Three lower bounds compared for a well between two plateaus

(a) A particle on the line has H = −d²/dx² + V with V = 4 tanh⁴x + 2 tanh³x (ħ²/2m = 1). E₀ is its lowest energy. Bound E₀ by a solvable potential, by a factorization and by Temple's inequality.
(b) As in (a), with V = 60 tanh⁴x + 2 tanh³x.

Bounds are rounded outwards (lower ones down, upper ones up), and energy variances are rounded up. Gaps, percentages and ratios of misses come from the rounded numbers as printed.

(a) Put t = tanh x ∈ (−1, 1), so that t′ = 1 − t² and V = 4t⁴ + 2t³, which tends to 2 on the left and 6 on the right.

The Rosen–Morse potential V₀ = 2t² + t/2 has levels eₙ = 2 − (1 − n)² − (1/16)/(1 − n)² while 1 − n > 1/2, and a continuum from 3/2. Since
  V − V₀ + 7/18 = 4t⁴ + 2t³ − 2t² − t/2 + 7/18 = 4(t² + t/4 − 3/10)² + (3/20)(t + 1/3)² + 11/900 ≥ 0
min–max gives E₀ ≥ 15/16 − 7/18 = 79/144.

For real W(x), integrating ‖ψ′ + Wψ‖² by parts gives H = A†A + U, with A = d/dx + W and U = V + W′ − W². As A†A ≥ 0, E₀ ≥ inf U, and a number lies under U if the difference can be written with no negative term. With W = kt³ + bt + a, U = −k²t⁶ + (−2bk − 3k + 4)t⁴ + (2 − 2ak)t³ + (−b² − b + 3k)t² − 2abt + b − a², and inf U is largest near a = 0.231, b = 0.885 and k = 0.447. For W = t³/2 + 4t/5 + 1/5,
  W′ = −3t⁴/2 + 7t²/10 + 4/5 and W² = t⁶/4 + 4t⁴/5 + t³/5 + 16t²/25 + 8t/25 + 1/25
  U = −t⁶/4 + 17t⁴/10 + 9t³/5 + 3t²/50 − 8t/25 + 19/25
  U − 11/16 = (t − 1/5)²[(t + 4/5)²[(t + 1)(11/20 − t/4) + 7/11] + (9/55)(t + 7/6)²] + (1661/50000 − 163t/6250) ≥ 0
so E₀ ≥ 11/16 > 0.687.

Let E₁ be the bottom of the rest of the spectrum. The Rosen–Morse potential V₀ = 77t²/16 + 7t/8 has levels eₙ = 77/16 − (7/4 − n)² − (49/256)/(7/4 − n)² while 7/4 − n > √7/4, and a continuum from 63/16. Since
  V − V₀ + 2 = 4t⁴ + 2t³ − 77t²/16 − 7t/8 + 2 = 4(t² + t/4 − 2/3)² + (13/48)(t + 11/13)² + 53/1872 ≥ 0
min–max gives E₁ ≥ 563/144 − 2 = 275/144 > 15/8. If E₁ ≥ ρ, then (H − E₀)(H − ρ) ≥ 0, so a state of mean energy η < ρ and variance σ² gives Temple's bounds η − σ²/(ρ − η) ≤ E₀ ≤ η.

For ψ = φ = e^(−x/2) (sech x)^(5/4), (H − 1)ψ = (4t⁴ + 2t³ − 45t²/16 − 5t/4)φ. Averaging over the normalized φ², (n + 5/2)⟨tⁿ⁺¹⟩ = n⟨tⁿ⁻¹⟩ − ⟨tⁿ⟩, so ⟨t⟩ = −2/5, ⟨t²⟩ = 2/5, ⟨t³⟩ = −4/15, ⟨t⁴⟩ = 4/15, ⟨t⁵⟩ = −8/39, ⟨t⁶⟩ = 8/39, ⟨t⁷⟩ = −112/663 and ⟨t⁸⟩ = 112/663. Then
  (ψ, (H − 1)ψ) = ⟨4t⁴ + 2t³ − 45t²/16 − 5t/4⟩ = 16/15 − 8/15 − 9/8 + 1/2 = −11/120
  ‖(H − 1)ψ‖² = ⟨16t⁸ + 16t⁷ − 37t⁶/2 − 85t⁵/4 + 745t⁴/256 + 225t³/32 + 25t²/16⟩ = 1792/663 − 1792/663 − 148/39 + 170/39 + 149/192 − 15/8 + 5/8 = 75/832
so η = 1 − 11/120 = 109/120 and σ² = 75/832 − (11/120)² < 0.0818. Thus E₀ ≥ 109/120 − 0.0818/(15/8 − 109/120) = 71663/87000 > 0.823.

So 0.823 ≤ E₀ ≤ 0.909, a gap of 9.5% of the zero-point energy (0.909). Numerically (uncertified) E₀ ≈ 0.8822. On the same scale the lower bounds 0.548, 0.687 and 0.823 miss it by 37%, 21% and 6.5%, and the upper by 2.9%. Here Temple's inequality comes 0.1952/0.0592 ≈ 3.3 times closer than the factorization.

(b) Put t = tanh x ∈ (−1, 1), so that t′ = 1 − t² and V = 60t⁴ + 2t³, which tends to 58 on the left and 62 on the right.

The Rosen–Morse potential V₀ = 12t² has levels eₙ = 12 − (3 − n)² while 3 − n > 0, and a continuum from 12. Since
  V − V₀ + 19/27 = 60t⁴ + 2t³ − 12t² + 19/27 = (t + 1/3)²[57(t − 1/3)² + 3t²] + t²/3 ≥ 0
min–max gives E₀ ≥ 3 − 19/27 = 62/27.

With W = bt³ + at, U = −b²t⁶ + (−2ab − 3b + 60)t⁴ + 2t³ + (−a² − a + 3b)t² + a, and inf U is largest near a = 3.36 and b = 4.04. For W = 4t³ + 13t/4,
  W′ = −12t⁴ + 35t²/4 + 13/4 and W² = 16t⁶ + 26t⁴ + 169t²/16
  U = −16t⁶ + 22t⁴ + 2t³ − 29t²/16 + 13/4
  U − 51/16 = −16t⁶ + 22t⁴ + 2t³ − 29t²/16 + 1/16 = (t + 1/4)²[16(t − 1/4)²(t + 1)(1 − t) + 4t²] ≥ 0
so E₀ ≥ 51/16 > 3.187.

The Rosen–Morse potential V₀ = 30t² has levels eₙ = 30 − (5 − n)² while 5 − n > 0, and a continuum from 30. Since
  V − V₀ + 33/8 = 60t⁴ + 2t³ − 30t² + 33/8 = (t − 1/2)²[60(t + 31/60)² + 1/12] + (9/10)(t + 1/3)² ≥ 0
min–max gives E₁ ≥ 14 − 33/8 = 79/8.

For ψ = φ = sech⁵x, (H − 5)ψ = (60t⁴ + 2t³ − 30t²)φ. Averaging over the normalized φ², (n + 10)⟨tⁿ⁺¹⟩ = n⟨tⁿ⁻¹⟩, so ⟨t²⟩ = 1/11, ⟨t³⟩ = 0, ⟨t⁴⟩ = 3/143, ⟨t⁵⟩ = 0, ⟨t⁶⟩ = 1/143, ⟨t⁷⟩ = 0 and ⟨t⁸⟩ = 7/2431. Then
  (ψ, (H − 5)ψ) = ⟨60t⁴ + 2t³ − 30t²⟩ = 180/143 − 30/11 = −210/143
  ‖(H − 5)ψ‖² = ⟨3600t⁸ + 240t⁷ − 3596t⁶ − 120t⁵ + 900t⁴⟩ = 25200/2431 − 3596/143 + 2700/143 = 9968/2431
so η = 5 − 210/143 = 505/143 and σ² = 9968/2431 − (210/143)² < 1.95. Thus E₀ ≥ 505/143 − 1.95/(79/8 − 505/143) > 3.224.

So 3.224 ≤ E₀ ≤ 3.532, a gap of 8.9% of the zero-point energy. Numerically (uncertified) E₀ ≈ 3.4691. On the same scale the lower bounds 2.296, 3.187 and 3.224 miss it by 34%, 8.1% and 7.1%, and the upper by 1.8%. Here Temple's inequality comes 0.2821/0.2451 ≈ 1.2 times closer than the factorization.